A particle in a wavy disc with the harmonic 2

A hard wall follows (1.25ρ cos t, ρ sin t), with ρ = 1 − 0.2 cos 2t. Bound the lowest eigenvalue λ of the continuum −∇² inside.

Bounds, including those on the sums u and v, are rounded outwards (lower ones down, upper ones up). Percentages come from the printed bounds.

The area is 1.275π, so Faber–Krahn gives λ ≥ 4.535. In polar coordinates, these two sums solve −∇²ψ = k²ψ exactly, for k = 2.14 and 2.16:

u = J₀(2.14r) − 0.26 J₂(2.14r) cos 2θ − 0.59 J₄(2.14r) cos 4θ − 3.7 J₆(2.14r) cos 6θ − 40 J₈(2.14r) cos 8θ
v = J₀(2.16r) − 0.27 J₂(2.16r) cos 2θ − 0.58 J₄(2.16r) cos 4θ − 3.5 J₆(2.16r) cos 6θ − 37 J₈(2.16r) cos 8θ

Along the part of the wall that symmetry doesn't repeat, with each term rounded to four decimals and left out if that gives zero:

t | r, θ | u on the wall | v on the wall
0° | 1.000, 0.0° | 0.1440 − 0.0996 − 0.0255 − 0.0065 − 0.0015 = 0.0109 | 0.1327 − 0.1045 − 0.0259 − 0.0065 − 0.0015 = −0.0057
7.5° | 1.005, 6.0° | 0.1374 − 0.0980 − 0.0237 − 0.0054 − 0.0010 = 0.0093 | 0.1261 − 0.1028 − 0.0241 − 0.0054 − 0.0010 = −0.0072
15° | 1.021, 12.1° | 0.1188 − 0.0930 − 0.0182 − 0.0022 + 0.0002 = 0.0056 | 0.1074 − 0.0975 − 0.0185 − 0.0022 + 0.0002 = −0.0106
22.5° | 1.045, 18.3° | 0.0908 − 0.0838 − 0.0085 + 0.0029 + 0.0018 = 0.0032 | 0.0793 − 0.0879 − 0.0087 + 0.0029 + 0.0017 = −0.0127
30° | 1.073, 24.8° | 0.0574 − 0.0697 + 0.0052 + 0.0083 + 0.0025 = 0.0037 | 0.0458 − 0.0730 + 0.0053 + 0.0083 + 0.0024 = −0.0112
37.5° | 1.103, 31.5° | 0.0228 − 0.0500 + 0.0212 + 0.0112 + 0.0010 = 0.0062 | 0.0112 − 0.0523 + 0.0215 + 0.0112 + 0.0010 = −0.0074
45° | 1.132, 38.7° | −0.0090 − 0.0248 + 0.0354 + 0.0081 − 0.0025 = 0.0072 | −0.0207 − 0.0260 + 0.0359 + 0.0081 − 0.0025 = −0.0052
52.5° | 1.156, 46.2° | −0.0355 + 0.0048 + 0.0419 − 0.0018 − 0.0045 = 0.0049 | −0.0471 + 0.0050 + 0.0425 − 0.0018 − 0.0045 = −0.0059
60° | 1.175, 54.2° | −0.0554 + 0.0367 + 0.0355 − 0.0132 − 0.0015 = 0.0021 | −0.0669 + 0.0384 + 0.0360 − 0.0132 − 0.0015 = −0.0072
67.5° | 1.188, 62.6° | −0.0687 + 0.0678 + 0.0153 − 0.0165 + 0.0044 = 0.0023 | −0.0802 + 0.0709 + 0.0156 − 0.0164 + 0.0043 = −0.0058
75° | 1.195, 71.5° | −0.0766 + 0.0942 − 0.0129 − 0.0064 + 0.0050 = 0.0033 | −0.0880 + 0.0984 − 0.0131 − 0.0064 + 0.0050 = −0.0041
82.5° | 1.199, 80.7° | −0.0805 + 0.1120 − 0.0377 + 0.0101 − 0.0016 = 0.0023 | −0.0919 + 0.1171 − 0.0382 + 0.0100 − 0.0016 = −0.0046
90° | 1.200, 90.0° | −0.0816 + 0.1183 − 0.0476 + 0.0181 − 0.0061 = 0.0011 | −0.0930 + 0.1237 − 0.0482 + 0.0181 − 0.0060 = −0.0054

A fine grid with a bound on the second derivative proves u ≥ 0.0011 and v ≤ −0.0038 on the whole wall. As v(0) = 1, a nodal domain of v lies inside, so λ ≤ 2.16² = 4.6656. If u were negative somewhere inside, that nodal domain would have the level 2.14², and so by Faber–Krahn an area of at least 1.262π. For r ≤ 0.15, |Jₘ(x)| ≤ (x/2)ᵐ/m! gives u ≥ J₀(0.321) − 0.004 > 0. The remaining area 1.2525π is too small. So u is positive, and by Barta λ ≥ 2.14² = 4.5796. Linear programs for the coefficients, which must leave a margin for the gaps in the grid, give:

highest order | lower | upper | gap/upper | time
0 | 4.01 | 5.79 | 31% | 0.2 s
2 | 4.35 | 4.90 | 11% | 0.3 s
4 | 4.52 | 4.71 | 4.0% | 0.2 s
8 | 4.596 | 4.630 | 0.73% | 0.4 s
14 | 4.6105 | 4.6151 | 0.10% | 0.6 s
22 | 4.61244 | 4.61321 | 0.017% | 0.6 s

The best lower bound, 4.61244, beats Faber–Krahn by 1.7%.